Grand potential of free fermions on the honeycomb lattice with two types of bond at T = 1/2

The infinite honeycomb lattice has sites A to F in each cell (r₁,r₂). With a bare letter meaning cell 0, the bonds of type 1 are the translates of A–B, A–F(0,−1), B–E(1,−1), C–D(−1,0), C–E and D–F; those of type 2 are the translates of A–C, B–D and E–F. Spinless fermions hop with the one-particle matrix h, whose elements are −2 on type 1 and −1 on type 2, at zero chemical potential. With Boltzmann's constant 1, bound W = −T ln 2 − Ω, where Ω is the grand potential per site.

Bounds are rounded outwards (lower ones down, upper ones up), and the gaps between them come from the printed numbers.

Over h's eigenvalues ε, Ω = ⟨ε⟩/2 − T⟨ln 2cosh(ε/2T)⟩. So W is the mean of g(x) = (1/2) ln cosh(√x) over the spectrum of x = h². As a sum of T ln(1 + x/ν²) over Matsubara frequencies ν, g has derivatives of alternating sign. The largest absolute row sum of h is 5, so x ≤ 25.

Summing the squares in a row of hᵏ gives the diagonal of h²ᵏ.
h²: 2×2² + 1² = 9; h⁴: 9² + 2×4² + 4×2² = 129; h⁶: 2×28² + 17² + 16² + 2×6² + 6×4² = 2281; h⁸: 129² + 2×92² + 4×48² + 2×16² + 4×12² + 4×8² + 2×4² = 44161.

For k = 0, 1, …, the moments mₖ = ⟨xᵏ⟩ begin 1, 9, 129, 2281, 44161, 896969, 18800129, 403379881. The means of (25 − x)xᵏ begin 16, 96, 944, 12864, 207056, 3624096.

A Gauss, Radau or Lobatto rule replaces the spectrum by a few weighted nodes with the same moments up to order K, fixing none, one or both ends of x's range as nodes. The others are the roots of a polynomial that is orthogonal under the weight which vanishes at those ends. The rule integrates a Hermite interpolant of g, whose remainder has one sign, so rules with a node at 0 give lower bounds and the others upper bounds.
K = 1: Lobatto gives (16/25) g(0) + (9/25) g(25), so W ≥ 0.775.
   Gauss gives g(9), so W ≤ 1.155.
K = 2: Radau gives (16/43) g(0) + (27/43) g(43/3), so W ≥ 0.971.
   Radau gives (16/19) g(6) + (3/19) g(25) ≈ 0.743 + 0.340, so W ≤ 1.083.
K = 3: Lobatto gives (368/1475) g(0) + 0.6437 g(59/6) + (243/2275) g(25) ≈ 0 + 0.7868 + 0.2300, so W ≥ 1.016.
   Gauss, from the roots of 3x² − 70x + 243, gives 0.6796 g((35 − 4√31)/3) + 0.3204 g((35 + 4√31)/3) ≈ 0.470 + 0.589, so W ≤ 1.059.
K = 4: Radau, from the roots of 243x² − 6450x + 30863, gives 0.1348 g(0) + 0.6097 g(6.263) + 0.2555 g(20.28) ≈ 0 + 0.5536 + 0.4868, so W ≥ 1.040.
   Radau, from the roots of 23x² − 450x + 1343, gives 0.60746 g(3.6746) + 0.33435 g(15.891) + (65/1117) g(25) ≈ 0.3782 + 0.5506 + 0.1253, so W ≤ 1.055.
K = 5: Lobatto, from the roots of 1343x² − 30210x + 117103, gives 0.08242 g(0) + 0.5902 g(4.978) + 0.28360 g(17.517) + 0.04378 g(25) ≈ 0 + 0.4572 + 0.4952 + 0.0943, so W ≥ 1.0467.
   Gauss, from the roots of x³ − 37x² + 371x − 847, gives 0.53307 g(3.2361) + 0.29647 g(12.059) + 0.17046 g(21.705) ≈ 0.3019 + 0.4122 + 0.3380, so W ≤ 1.0521.
K = 6: Radau, from the roots of 11011x³ − 456007x² + 5375081x − 15498917, gives 0.05368 g(0) + 0.56342 g(4.2721) + 0.25743 g(14.647) + 0.12547 g(22.494) ≈ 0 + 0.39148 + 0.40345 + 0.25406, so W ≥ 1.0489.
   Radau, from the roots of 377x³ − 11649x² + 94867x − 185019, gives 0.4525 g(2.864) + 0.29023 g(9.0021) + 0.22463 g(19.033) + 0.03264 g(25) ≈ 0.2336 + 0.3352 + 0.4122 + 0.0703, so W ≤ 1.0513.

Gaps are relative to the last row's midpoint, W ≈ 1.05, and some odd K are skipped.
K | W ≥ | W ≤ | gap/W
6 | 1.0489 | 1.0513 | 0.23%
7 | 1.0498 | 1.0509 | 0.10%
8 | 1.05030 | 1.05070 | 0.038%
10 | 1.050549 | 1.050624 | 0.0071%
12 | 1.050588 | 1.050605 | 0.0016%
14 | 1.0505992 | 1.0506020 | 0.00027%
16 | 1.05060065 | 1.05060126 | 5.8×10⁻⁵%
These rules and 20 exact moments took 0.2 s. The high-temperature series begins 9/4 − 43/8 + 2281/90 − 750737/5040 ≈ −126.7, with growing terms. At K = 8, knowing only x ≤ 50 gives W ≤ 1.05077, and having no ceiling W ≤ 1.05082, which multiply the gap by 1.2 and 1.3.

Now reverse the hopping's sign on the C–E bonds.
h²: 2×2² + 1² = 9; h⁴: 9² + 2×4² + 4×2² = 129; h⁶: 2×28² + 17² + 6² + 6×4² + 2² = 1993.
The moments become 1, 9, 129, 1993, 32257, 538889, …, first differing at m₃. With the same K for both models, it takes K = 4 to prove that this raises Ω, by W ≤ 1.009 against the old bound, W ≥ 1.040.